Two-electron density-matrix bounds for triplet IrH at 2.6 Å, (8e, 6o)

The bond is stretched from 1.55 to 2.6 Å. H is the Coulomb Hamiltonian of 8 electrons in the 6 natural orbitals of a ³A₁ CASSCF/def2-TZVP (core potential on Ir) solution, with 5 inner orbitals (2 a₁, 1 a₂, 1 b₁, 1 b₂) kept full. This finite model is defined by its integrals in double precision, and its lower bounds say nothing about the continuum.

Orbitals (C2v labels; main atomic weights):
1 (b₁), 2 (b₂): Ir 5dπ
3 (a₁): σ; H 1s 58%, Ir 6s 32%
4 (a₁): Ir 5dδ
5 (a₁): σ on Ir; Ir 5d 83%, Ir 6s 17%
6 (a₁): σ*; Ir 6s 50%, H 1s 41%

The determinant Φ with occupations |222110⟩ and unpaired spins up lies at −103.8911 hartree. E is H's lowest triplet eigenvalue, in millihartree (mEh) from there, and −E will be called the correlation energy. How closely does each positivity condition bound E, and what does it forbid?

Energy bounds are rounded outwards (lower ones down, upper ones up). The gaps and percentages that follow come from the printed numbers, and are rounded up where marked ≤ and down where marked ≥.

⟨H⟩ is linear in the one- and two-electron density matrices (the moments), so its minimum under conditions that every state obeys is a lower bound, here certified in interval arithmetic. The minimizing moments are called the optimum. With annihilators a, occupations n = a†a and their total N, ⟨B†B⟩ ≥ 0 for any linear combination B of monomials aa (D), a†a† (Q) or a†a (G). For aaa (T1) or a†aa (T2), the three-electron terms cancel in ⟨B†B + BB†⟩ ≥ 0. With S_z = S = 1, the sum rules are ⟨X(N↑ − 5)⟩ = ⟨X(N↓ − 3)⟩ = ⟨XS₊⟩ = 0 for X = 1 or a†a. They fix 10 ↑↑, 15 ↑↓ and 3 ↓↓ electron pairs, and 0, 3 and 3 hole pairs. The 354 distinct moments fill blocks of these sizes.
operators | A₁ | A₂ | B₁ | B₂
D, Q, ΔS_z = 0 | 18 | 2 | 8 | 8
D, Q, ΔS_z = ±1 | 6 | 1 | 4 | 4
G, ΔS_z = 0 | 36 | 4 | 16 | 16
G, ΔS_z = ±1 | 18 | 2 | 8 | 8
T1, ΔS_z = ±1/2 | 32 | 12 | 23 | 23
T1, ΔS_z = ±3/2 | 4 | 4 | 6 | 6
T2, ΔS_z = ±1/2 | 120 | 36 | 75 | 75
T2, ΔS_z = ±3/2 | 32 | 12 | 23 | 23

H couples Φ by V = 135 mEh to a function with occupations |220112⟩ that lies Δ = 300 above it, so those two alone reach about Δ/2 − √(V² + Δ²/4) = −52. Full CI (27 ³A₁ functions) gives a state Ψ with the leading weights |222110⟩ 0.791, |220112⟩ 0.123, |221111⟩ 0.082, |202211⟩ 0.0013, |022211⟩ 0.0013, |201212⟩ 0.00021 and occupations 1.996, 1.996, 1.671, 1.003, 1.000, 0.333. Ψ proves E ≤ −62.2076 and is numerically exact, so a lower bound's gap to that is its own slack. Among cheaper upper bounds, CISD (21 functions) gives −62.085, with excitations counted by orbital occupations.

In the ladder, Pauli caps each spin orbital at one electron. An eigenvalue is the least value of a condition's mean square over B with coefficients of norm 1, and the last column has those below −10⁻⁵ of the next two conditions, at each optimum.
conditions | E ≥ | gap | gap over −E | seconds | eigenvalues
D | −1861 | 1798.7924 | 2892% | 0.06 | Q −3.0, G −13
D+Pauli | −1084 | 1021.7924 | 1643% | 0.05 | Q −1.0, G −4.1
DQ | −107.7 | 45.4924 | 73% | 0.07 | G −0.43, T1 −0.48
DG | −74.28 | 12.0724 | 19% | 0.1 | Q −0.11, T1 −0.093
DQG | −62.640 | 0.4324 | 0.70% | 0.2 | T1 −0.0070, T2 −0.0087
DQG+T1 | −62.3155 | 0.1079 | 0.17% | 0.4 | T2 −0.0022
DQG+T2 | −62.2077 | 0.0001 | ≤ 0.00017% | 2.0 | –
DQG+T1+T2 | −62.2077 | 0.0001 | ≤ 0.00017% | 1.9 | –

D alone lets orbital 4 [Ir 5dδ] hold 4.00 electrons, and Pauli closes 43% of the D gap.

The D+Pauli optimum violates Q, for example on orbitals 4 [Ir 5dδ] and 5 [σ on Ir]. For B = a†₄↑a†₅↑, B†B = (1−n₄↑)(1−n₅↑) = 1 − n₄↑ − n₅↑ + n₄↑n₅↑ has the rounded mean 0.000 in Ψ, but −0.999 in that optimum. In all, Q closes 96% of the D+Pauli gap. Imposing this inequality alone gives E ≥ −1078, or 0.6% of the gain from Q. All of Q on these 2 orbitals gives E ≥ −1061, or 2.4% of that gain.

The DQ optimum violates G, for example on orbitals 3 [σ] and 4 [Ir 5dδ]. For B = a†₃↑a₄↓, B†B = (1−n₃↑)n₄↓ = n₄↓ − n₃↑n₄↓ has the rounded mean 0.000 in Ψ, but −0.124 in that optimum. In all, G closes 99.0% of the DQ gap. Imposing this inequality alone gains next to nothing. All of G on these 2 orbitals gives E ≥ −107.4, or 0.7% of the gain from G.

The DG optimum violates Q, for example on orbitals 3 [σ] and 6 [σ*]. Take B₁ = a†₆↑a†₆↓ and B₂ = a†₃↑a†₃↓.
rounded mean of | Ψ | DG
B₁†B₁ = (1−n₆↑)(1−n₆↓) = 1 − n₆↑ − n₆↓ + n₆↑n₆↓ | 0.791 | 0.702
B₂†B₂ = (1−n₃↑)(1−n₃↓) = 1 − n₃↑ − n₃↓ + n₃↑n₃↓ | 0.123 | 0.091
B₁†B₂ = a₆↓a₆↑a†₃↑a†₃↓ = a†₃↑a†₃↓a₆↓a₆↑ | −0.312 | −0.308
For B = B₁ + 2B₂, the last column gives ⟨B†B⟩ = 0.702 + 4×0.091 − 4×0.308 = −0.166, against 0.035 in Ψ. In all, Q closes 96% of the DG gap. Imposing this 2×2 block alone gives E ≥ −72.42, or 16% of the gain from Q. All of Q on these 2 orbitals gives E ≥ −70.16, or 35% of that gain.

The DQG optimum violates T1, for example on orbitals 3 [σ] and 6 [σ*]. For B = a₆↓a₆↑a₃↓ (braces are anticommutators), {B†, B} = n₃↓n₆↑n₆↓ + (1−n₃↓)(1−n₆↑)(1−n₆↓) = 1 − n₃↓ − n₆↑ − n₆↓ + n₃↓n₆↑ + n₃↓n₆↓ + n₆↑n₆↓ has the mean 0.0004 in Ψ, but −0.0012 in that optimum. In all, T1 closes 75% of the DQG gap. Imposing this inequality alone gives E ≥ −62.618, or 6.8% of the gain from T1. All of T1 on these 2 orbitals gives E ≥ −62.582, or 18% of that gain.

The DQG optimum violates T2, for example on orbitals 3 [σ], 4 [Ir 5dδ] and 6 [σ*]. Take B₁ = a†₄↓a₃↓a₃↑, B₂ = a†₄↓a₆↓a₆↑ and B₃ = a†₄↓a₆↑a₃↓.
rounded mean of | Ψ | DQG
{B₁†, B₁} = n₃↑n₃↓(1−n₄↓) + (1−n₃↑)(1−n₃↓)n₄↓ = n₄↓ + n₃↑n₃↓ − n₃↑n₄↓ − n₃↓n₄↓ | 0.7914 | 0.7858
{B₂†, B₂} = (1−n₄↓)n₆↑n₆↓ + n₄↓(1−n₆↑)(1−n₆↓) | 0.1233 | 0.1283
{B₃†, B₃} = n₃↓(1−n₄↓)n₆↑ + (1−n₃↓)n₄↓(1−n₆↑) | 0.0202 | 0.0169
{B₁†, B₂} = [(1−n₄↓) + n₄↓]a†₃↑a†₃↓a₆↓a₆↑ = a†₃↑a†₃↓a₆↓a₆↑ | −0.3118 | −0.3102
{B₁†, B₃} = −[n₃↓(1−n₄↓) − (1−n₃↓)n₄↓]a†₃↑a₆↑ = −(n₃↓ − n₄↓)a†₃↑a₆↑ | 0.1250 | 0.1158
{B₂†, B₃} = −[(1−n₄↓)n₆↑ − n₄↓(1−n₆↑)]a†₆↓a₃↓ = (n₄↓ − n₆↑)a†₆↓a₃↓ | −0.0493 | −0.0409
For B = 2B₁ + 3B₂ − 5B₃, the last column gives ⟨B†B + BB†⟩ = 4×0.7858 + 9×0.1283 + 25×0.0169 − 12×0.3102 − 20×0.1158 + 30×0.0409 = −0.0910, against 0.0177 in Ψ. In all, T2 closes 99.98% of the DQG gap. Imposing this 3×3 block alone gives E ≥ −62.618, or 5.1% of the gain from T2. All of T2 on these 3 orbitals gives E ≥ −62.614, or 6.0% of that gain.

The DQG+T1 optimum violates T2, for example on orbitals 3 [σ], 4 [Ir 5dδ] and 6 [σ*]. Take B₁ = a†₄↓a₆↓a₃↑ and B₂ = a†₄↓a₆↑a₃↓.
rounded mean of | Ψ | DQG+T1
{B₁†, B₁} = n₃↑(1−n₄↓)n₆↓ + (1−n₃↑)n₄↓(1−n₆↓) = n₄↓ − n₃↑n₄↓ + n₃↑n₆↓ − n₄↓n₆↓ | 0.02071 | 0.01941
{B₂†, B₂} = n₃↓(1−n₄↓)n₆↑ + (1−n₃↓)n₄↓(1−n₆↑) | 0.02019 | 0.01870
{B₁†, B₂} = [(1−n₄↓) + n₄↓]a†₃↑a†₆↓a₆↑a₃↓ = a†₃↑a†₆↓a₆↑a₃↓ | 0.02003 | 0.01933
In the last column the cross term's size exceeds the Cauchy–Schwarz limit √(0.01941×0.01870) = 0.01905. For B = B₁ − B₂, ⟨B†B + BB†⟩ = 0.01941 + 0.01870 − 2×0.01933 = −0.00055, against 0.00084 in Ψ. In all, T2 closes 99.9% of the DQG+T1 gap. Imposing this 2×2 block alone gives E ≥ −62.3132, or 2.1% of the gain from T2. All of T2 on these 3 orbitals gives E ≥ −62.3089, or 6.1% of that gain.

The optima's moments, here and above, are uncertified. In this selection, n with no arrow counts both spins, and S is an orbital's spin.
rounded mean of | Ψ | DQG+T1+T2 | DQG+T1 | DQG | DQ
n₁, n₂ | 1.996 | 1.996 | 1.984 | 1.962 | 1.745
n₃ | 1.671 | 1.671 | 1.672 | 1.675 | 1.294
n₄ | 1.003 | 1.003 | 1.008 | 1.023 | 1.012
n₅ | 1.000 | 1.000 | 1.019 | 1.043 | 1.219
n₆ | 0.333 | 0.333 | 0.333 | 0.336 | 0.985
a†₆↑a†₆↓a₃↓a₃↑ | −0.312 | −0.312 | −0.312 | −0.310 | −0.013
a†₆↑a†₆↓a₁↓a₁↑ | −0.012 | −0.012 | −0.013 | −0.020 | −0.032
a†₃↑a†₃↓a₁↓a₁↑ | 0.005 | 0.005 | 0.005 | 0.008 | −0.005
S₄·S₅ | 0.247 | 0.247 | 0.241 | 0.232 | 0.127
S₅·S₆ | −0.029 | −0.029 | −0.029 | −0.028 | −0.032

So −62.2077 ≤ E ≤ −62.2076. CISD provably holds at least 62.085/62.640 ≥ 99.1% of the correlation energy by DQG, and 62.085/62.2077 ≥ 99.8% by DQG+T1+T2.